The equation of state of the infinite-U Hubbard model on the three-leg ladder

Spin-½ electrons move on an infinite one-dimensional lattice with sites A, B and C in each cell, and the operators c are projected so that no site is doubly occupied. Each cell's bonds, with the far end's cell offset in brackets, are of three types:
  α (legs): A–A(1), C–C(1)
  β (legs): B–B(1)
  γ (rungs): A–B, B–C
Coordination numbers are 3 for A and C, and 4 for B.

  H = −Σ_bonds t T_ij,

with T_ij = Σ_σ (c†_iσ c_jσ + h.c.) and n_i = n_i↑ + n_i↓. Here t = 1. Let e(n) be the ground-state energy per site at n electrons per site. What do bounds on it prove about the chemical potential, the charge gap at n = 2/3 and phase separation?

Bounds are rounded outwards (lower ones down, upper ones up), the lines' intercepts down and trial values Φ up. Percentages come from the printed numbers.

Lower bounds come from Anderson's argument. In a symmetry-averaged state equivalent terms have equal means, so one cell of H − μ Σ n_i has the same mean as any cluster operator h with the same total coefficient for each type of term. That mean is at least the lowest level of h over all particle numbers. The equivalent sites are A ~ C. The coefficients are optimized on the sites A0 B0 A1 B1 A2, and then on A0 B0 C0 A1 B1 C1 A2 B2 C2 B3, there with T_ij and S_i·S_j allowed on further pairs (S_i the spin at i), in 9 s a point. Sites are named by position, so B1 is site B of cell 1. Upper bounds are from matrix-product states of bond dimension up to 56. The gap between the two is given relative to the energy that the upper bound gains over uncorrelated sites, filled at random. These have energy 0.

At n = 2/3, with sites numbered from 1 as listed, the coefficients on five sites, at μ = 1.59, round to
  h = −1.41 T_13 − 0.59 T_35 − T_24 − 0.79 T_12 − 1.21 T_34 − 1.22 n_1 − 1.88 n_3 − 0.08 n_5 − 0.75 n_2 − 0.84 n_4.
With 0, 1, 2, … electrons the lowest levels are about 0.00, −3.66, −5.61, −5.887, −5.886, −4.77. The proved minimum gives e ≥ [−5.8866 + 1.59 × 2]/3 ≥ −0.903.

The table's other lower bounds, including all those on 10 sites, come from separate certificates that are not shown. Unless stated otherwise, what follows uses the better lower bound in each row. Each certificate holds at every density, as a line of slope μ below e(n).
n | lower bound, 5 sites | lower bound, 10 sites | upper bound | gap | the better bound's line
1/9 | −0.380 | −0.371 | −0.352 | 5.4% | −0.058 − 2.82n
1/6 | −0.570 | −0.525 | −0.491 | 6.9% | −0.074 − 2.708n
1/3 | −0.929 | −0.811 | −0.744 | 9.0% | −0.391 − 1.261n
4/9 | −1.053 | −0.896 | −0.815 | 9.9% | −0.794 − 0.23n
1/2 | −1.053 | −0.899 | −0.820 | 9.6% | −0.971 + 0.144n
2/3 | −0.903 | −0.791 | −0.711 | 11% | −1.543 + 1.127n
7/9 | −0.714 | −0.608 | −0.555 | 9.5% | −2.09 + 1.905n
5/6 | −0.570 | −0.492 | −0.455 | 8.1% | −2.336 + 2.212n
8/9 | −0.380 | −0.365 | −0.340 | 7.4% | −2.488 + 2.388n
Exactly, e(0) = 0.

Since e is convex, its slopes on either side of n lie between those of any chords to a lower and a higher density. The best chords give:
  n = 1/9: μ ≥ (−0.371 − 0)/(1/9) ≥ −3.34 and μ ≤ (−0.491 + 0.371)/(1/18) ≤ −2.16
  n = 1/6: μ ≥ (−0.525 + 0.352)/(1/18) ≥ −3.12 and μ ≤ (−0.744 + 0.525)/(1/6) ≤ −1.31
  n = 1/3: μ ≥ (−0.811 + 0.491)/(1/6) ≥ −1.92 and μ ≤ (−0.820 + 0.811)/(1/6) ≤ −0.05
  n = 4/9: μ ≥ (−0.896 + 0.744)/(1/9) ≥ −1.37 and μ ≤ (−0.711 + 0.896)/(2/9) ≤ 0.84
  n = 1/2: μ ≥ (−0.899 + 0.744)/(1/6) ≥ −0.93 and μ ≤ (−0.711 + 0.899)/(1/6) ≤ 1.13
  n = 2/3: μ ≥ (−0.791 + 0.820)/(1/6) ≥ 0.17 and μ ≤ (−0.455 + 0.791)/(1/6) ≤ 2.02
  n = 7/9: μ ≥ (−0.608 + 0.711)/(1/9) ≥ 0.92 and μ ≤ (−0.340 + 0.608)/(1/9) ≤ 2.42
  n = 5/6: μ ≥ (−0.492 + 0.711)/(1/6) ≥ 1.31 and μ ≤ (−0.340 + 0.492)/(1/18) ≤ 2.74
  n = 8/9: μ ≥ (−0.365 + 0.555)/(1/9) ≥ 1.71
The charge gap at n = 2/3, the jump of the slope, is at most 2.02 − 0.17 = 1.85. Chords cannot show that it is positive.

If two densities coexist, e is linear between them. That rules out these pairs, and any that enclose them:
  0 and 1/6: mixed with weights 1/3 and 2/3, they have energy at least −0.350, but e(1/9) ≤ −0.352;
  1/9 and 1/3: mixed with weights 3/4 and 1/4, they have energy at least −0.481, but e(1/6) ≤ −0.491;
  1/6 and 1/2: mixed with weights 1/2 and 1/2, they have energy at least −0.712, but e(1/3) ≤ −0.744;
  1/3 and 2/3: mixed with weights 1/2 and 1/2, they have energy at least −0.801, but e(1/2) ≤ −0.820;
  4/9 and 7/9: mixed with weights 1/3 and 2/3, they have energy at least −0.704, but e(2/3) ≤ −0.711;
  1/2 and 5/6: mixed with weights 1/2 and 1/2, they have energy at least −0.696, but e(2/3) ≤ −0.711.

At a given μ the density minimizes e − μn. A line a + sn and a trial value Φ of e − μn then require a + (s − μ)n ≤ Φ.
  At μ = −2 the state with n = 1/6 reaches −0.157, so n ≥ (−0.157 + 0.058)/(−2.82 + 2) ≥ 0.12 and n ≤ (−0.157 + 0.391)/(−1.261 + 2) ≤ 0.32.
  At μ = −0.5 the state with n = 4/9 reaches −0.592, so n ≥ (−0.592 + 0.391)/(−1.261 + 0.5) ≥ 0.26 and n ≤ (−0.592 + 1.543)/(1.127 + 0.5) ≤ 0.59.
  At μ = 0.5 the state with n = 1/2 reaches −1.070, so n ≥ (−1.070 + 0.391)/(−1.261 − 0.5) ≥ 0.38 and n ≤ (−1.070 + 2.090)/(1.905 − 0.5) ≤ 0.73.
  At μ = 1.5 the state with n = 7/9 reaches −1.721, so n ≥ (−1.721 + 0.971)/(0.144 − 1.5) ≥ 0.55 and n ≤ (−1.721 + 2.488)/(2.388 − 1.5) ≤ 0.87.